Sums of squares for a spin-½ chain with XX and Z terms

Each site n ∈ ℤ has a spin ½, with Pauli matrices Xₙ, Yₙ, Zₙ, and

H = Σₙ [−XₙXₙ₊₁ + Zₙ].

Bound the ground-state energy per site, e, by writing H as a constant plus squares.

Bounds are rounded outwards (lower ones down, upper ones up), but values after ≈ are rounded to the nearest. Gaps come from the printed numbers.

Term by term, e ≥ −2. Anticommuting terms do better: (−X₁X₂ + Z₁)² = 2, so e ≥ −√2 ≥ −1.415.

A square A†A has a nonnegative mean, and a Pauli string's lies in [−1, 1]. Write ≃ for equality once summed over translates.
A = 2 + 2Z₂ − iX₁Y₂ − X₂X₃ has A†A = 10 + 8Z₂ − 4X₁X₂ − 4X₂X₃ − 2X₁Z₂X₃ ≃ 10 + 8Z₁ − 8X₁X₂ − 2X₁Z₂X₃.
B = 2 + iX₁Y₂ − 3X₂X₃ + 2iX₂Y₃ has B†B = 18 + 12Z₃ − 12X₂X₃ + 6X₁Z₂X₃ ≃ 18 + 12Z₁ − 12X₁X₂ + 6X₁Z₂X₃.
The summand of H is then ≃ (1/12) A†A + (1/36) B†B − 4/3, so e ≥ −4/3 ≈ −1.3333.

A better choice:
C = 12 + 6Z₃ − 2iX₁Y₂ − 12X₂X₃ − iX₂Y₃ + 8iY₂X₃ + 2iY₁X₃ has C†C = 397 + 192Z₂ + 120Z₃ + 32Y₁Y₂ − 300X₂X₃ − 96Y₂Y₃ − 16Z₂Z₃ − 32X₁X₃ − 24Y₁Y₃ − 48X₁Z₂X₃ ≃ 397 + 312Z₁ − 300X₁X₂ − 64Y₁Y₂ − 16Z₁Z₂ − 32X₁X₃ − 24Y₁Y₃ − 48X₁Z₂X₃.
D = 12 + 8Z₃ + 3Z₄ + iX₁Y₂ − 2iX₂Y₃ − 2iY₂X₃ − 7X₃X₄ − iY₁X₃ has D†D = 276 + 192Z₃ + 72Z₄ + 4Y₁Y₂ − 32X₂X₃ + 32Y₂Y₃ + 8Z₂Z₃ − 168X₃X₄ + 48Z₃Z₄ − 4X₁X₃ + 16Y₁Y₃ − 28X₂Z₃X₄ ≃ 276 + 264Z₁ − 200X₁X₂ + 36Y₁Y₂ + 56Z₁Z₂ − 4X₁X₃ + 16Y₁Y₃ − 28X₁Z₂X₃.
E = 12 + 8Z₄ + 3iX₁Y₂ + 5iX₂Y₃ − 5iY₂X₃ − 7X₃X₄ − 4X₄X₅ − iY₁X₃ has E†E = 333 + 192Z₄ + 10Y₁Y₂ − 50Z₂Z₃ − 168X₃X₄ − 96X₄X₅ − 30X₁X₃ + 56X₃X₅ + 70X₂Z₃X₄ ≃ 333 + 192Z₁ − 264X₁X₂ + 10Y₁Y₂ − 50Z₁Z₂ + 26X₁X₃ + 70X₁Z₂X₃.
The summand of H is then ≃ 0.00107 C†C + 0.00153 D†D + 0.00137 E†E − 1.30328 − 0.0008 Z₁ − 0.01132 X₁X₂ − 0.0003 Y₁Y₂ − 0.00006 Z₁Z₂ + 0.00474 X₁X₃ + 0.0012 Y₁Y₃ − 0.0017 X₁Z₂X₃, so e ≥ −1.3234, after subtracting the sizes of the leftover strings.

Matrix-product states of bond dimension χ give e ≤ −1.2725 (χ = 2), −1.2731 (χ = 4) and −1.2732 (χ = 8 to 32). From its unrounded means, the best has ⟨C†C⟩ = 6.1, ⟨D†D⟩ = 6.44 and ⟨E†E⟩ = 12.8. With their weights these contribute 0.0065 + 0.0099 + 0.0175 = 0.0339 to its excess of about 0.0502 over −1.3234, and the leftover strings the rest. The best product state found has −1.2500, which puts the correlation energy at about 0.0232. Gaps to −1.2732 below are fractions of that.

A semidefinite program finds the best squares built from all strings, of limited length, in a window of sites, with leftover terms of H bounded by their size:

most factors | most sites spanned | window | strings | e ≥ | gap | time
1 | 1 | 4 | 13 | −1.332 | 253% | 0.01 s
1 | 1 | 12 | 37 | −1.311 | 163% | 0.01 s
2 | 2 | 4 | 40 | −1.307 | 146% | 0.01 s
2 | 2 | 10 | 112 | −1.285 | 51% | 0.08 s
2 | 3 | 6 | 100 | −1.288 | 64% | 0.07 s
3 | 3 | 4 | 112 | −1.307 | 146% | 0.05 s
3 | 3 | 6 | 208 | −1.288 | 64% | 0.4 s
2 | 3 | 10 | 184 | −1.2800 | 29% | 0.5 s
3 | 3 | 8 | 304 | −1.2815 | 36% | 3 s
3 | 4 | 6 | 397 | −1.288 | 64% | 3 s

So −1.2800 ≤ e ≤ −1.2732. The lower bound comes from the row (2, 3, 10), by a separate certificate that is not printed. The row (2, 3, 10) falls from −1.2800 to −1.2820 when the squares may not use XₙXₙ₊₁ anywhere, −1.2819 without XₙXₙ₊₂, −1.2812 without YₙYₙ₊₁, −1.2812 without Zₙ, −1.2812 without XₙYₙ₊₁, −1.2812 without YₙXₙ₊₁, −1.2806 without ZₙZₙ₊₁ and −1.2803 without the identity. Other strings, which it uses no more than these, were not tested.

uncertified mean | best row's optimum | trial state
XₙXₙ₊₁ | 0.645 | 0.637
Zₙ | −0.635 | −0.636
YₙYₙ₊₁ | −0.221 | −0.212
ZₙZₙ₊₁ | 0.546 | 0.540
XₙXₙ₊₂ | 0.561 | 0.541
YₙYₙ₊₂ | −0.045 | −0.036
XₙZₙ₊₁Xₙ₊₂ | −0.230 | −0.212